Bounds from concavity in the t–J model on the square tube at n = 3/4

Spin-½ electrons move on an infinite one-dimensional lattice with sites A, B, C and D in each cell, and the operators c are projected so that no site is doubly occupied. Each cell's bonds, with the far end's cell offset in brackets, are of two types:
  α (legs): A–A(1), B–B(1), C–C(1), D–D(1), with t = 1, J = 1
  β (rungs): A–B, A–D, B–C, C–D, with t = 2, J = 4
Each site has four bonds.

  H = Σ_bonds [−t T_ij + J(S_i·S_j − (1/4) n_i n_j)],

with T_ij = Σ_σ (c†_iσ c_jσ + h.c.), n_i = n_i↑ + n_i↓ and S_i the spin at i. There are n = 3/4 electrons per site, or 3 per cell, and e is the ground-state energy per site. Let x = 2 be the hopping on the β bonds. What do energy bounds at other values of x prove about w = ⟨∂H/∂x⟩ per site, in any ground state at x = 2?

Bounds on e and w are rounded outwards (lower ones down, upper ones up). Gaps come from the printed numbers.

Here w = −⟨T_ij on β bonds⟩, averaged over equivalent terms. The ground state at x = 2 is a trial state at any other x, so e(x) ≤ e(2) + (x − 2)w. A lower bound at a larger x therefore limits w from below, and one at a smaller x from above.

Lower bounds come from Anderson's argument. In a symmetry-averaged state equivalent terms have equal means, so one cell of H − μ Σ n_i has the same mean as any cluster operator h with the same total coefficient for each type of term. That mean is at least the lowest level of h over all particle numbers. All sites are equivalent. The coefficients are optimized on the sites A0 B0 C0 D0 A1, and then on A0 B0 C0 A1 B1 C1 D1 A2 B2 C2, there with T_ij and S_i·S_j allowed on further pairs, in 6 s a point. Sites are named by position, so B1 is site B of cell 1. Upper bounds are from matrix-product states of bond dimension up to 56. The gap between the two is given relative to the energy that the upper bound gains over uncorrelated sites, filled at random.

At x = 2, with sites numbered from 1 as listed, the coefficients on five sites, at μ = −1.46, round to
  h = −4 T_15 − 4.72(T_12 + T_14)/2 − 3.28(T_23 + T_34)/2 + 4 S_1·S_5 + 12.89(S_1·S_2 + S_1·S_4)/2 + 3.11(S_2·S_3 + S_3·S_4)/2 − n_1 n_5 − 4.62(n_1 n_2 + n_1 n_4)/2 + 0.62(n_2 n_3 + n_3 n_4)/2 + 4.39 n_1 + 2.84(n_2 + n_4)/2 − 0.52 n_3 − 0.87 n_5.
With 0, 1, 2, … electrons the lowest levels are about 0.00, −3.89, −7.48, −7.732, −7.733, −7.726. The proved minimum gives e ≥ [−7.7334 − 1.46 × 3]/4 ≥ −3.029. A separate certificate, not shown, has less rounded coefficients, and its own minimum over all particle numbers gives −3.028.

At x = 4, the coefficients on five sites, at μ = 1.26, round to
  h = −4 T_15 − 8.84(T_12 + T_14)/2 − 7.16(T_23 + T_34)/2 + 4 S_1·S_5 + 13.29(S_1·S_2 + S_1·S_4)/2 + 2.71(S_2·S_3 + S_3·S_4)/2 − n_1 n_5 − 3.95(n_1 n_2 + n_1 n_4)/2 − 0.05(n_2 n_3 + n_3 n_4)/2 + 1.22 n_1 − 2.51(n_2 + n_4)/2 − 2.99 n_3 − 0.76 n_5.
The levels are about 0.00, −9.54, −16.92, −18.598, −18.601, −18.602. The proved minimum gives e ≥ [−18.6023 + 1.26 × 3]/4 ≥ −3.706.

The table's other lower bounds, including all those on 10 sites, come from separate certificates that are not shown. Unless stated otherwise, what follows uses the better lower bound in each row.
x | lower bound, 5 sites | lower bound, 10 sites | upper bound | uncorrelated sites | gap
0 | −2.698 | −2.518 | – | – | –
0.5 | −2.712 | −2.526 | – | – | –
1 | −2.788 | −2.558 | −2.511 | −0.703 | 2.6%
1.5 | −2.888 | −2.637 | – | – | –
2 | −3.028 | −2.774 | −2.731 | −0.703 | 2.1%
3 | −3.360 | −3.109 | – | – | –
4 | −3.706 | −3.460 | −3.413 | −0.703 | 1.7%
6 | −4.428 | −4.187 | – | – | –
8 | −5.222 | −4.946 | – | – | –

The chords from x = 2 are:
  to 0: w ≤ (−2.731 + 2.518)/2 ≤ −0.106
  to 0.5: w ≤ (−2.731 + 2.526)/1.5 ≤ −0.136
  to 1: w ≤ (−2.731 + 2.558) ≤ −0.173
  to 1.5: w ≤ (−2.731 + 2.637)/0.5 ≤ −0.188
  to 3: w ≥ (−3.109 + 2.731) ≥ −0.378
  to 4: w ≥ (−3.460 + 2.731)/2 ≥ −0.365
  to 6: w ≥ (−4.187 + 2.731)/4 ≥ −0.364
  to 8: w ≥ (−4.946 + 2.731)/6 ≥ −0.370
So −0.364 ≤ w ≤ −0.188, from x = 6 and 1.5. The trial state has −0.325 (uncertified). With five sites the range is −0.416 to −0.016. The short chord to 3 is not the best, and over so small a step the gap 0.043 amounts to 0.043 in w.

At x = 1 the best chords go to 1.5 and 0: w ≥ (−2.637 + 2.511)/0.5 ≥ −0.252 and w ≤ (−2.511 + 2.518) ≤ 0.007, against −0.049 in the trial state.
At x = 4 the best chords go to 8 and 2: w ≥ (−4.946 + 3.413)/4 ≥ −0.384 and w ≤ (−3.413 + 2.774)/2 ≤ −0.319, against −0.351 in the trial state.
Thus w falls by at least 0.067 from x = 1 to 4. Concavity also fills in the table: e(2.5) is at least the average of −2.774 and −3.109, so at least −2.942, and at most −2.731 + 0.5 × (−0.188) ≤ −2.825.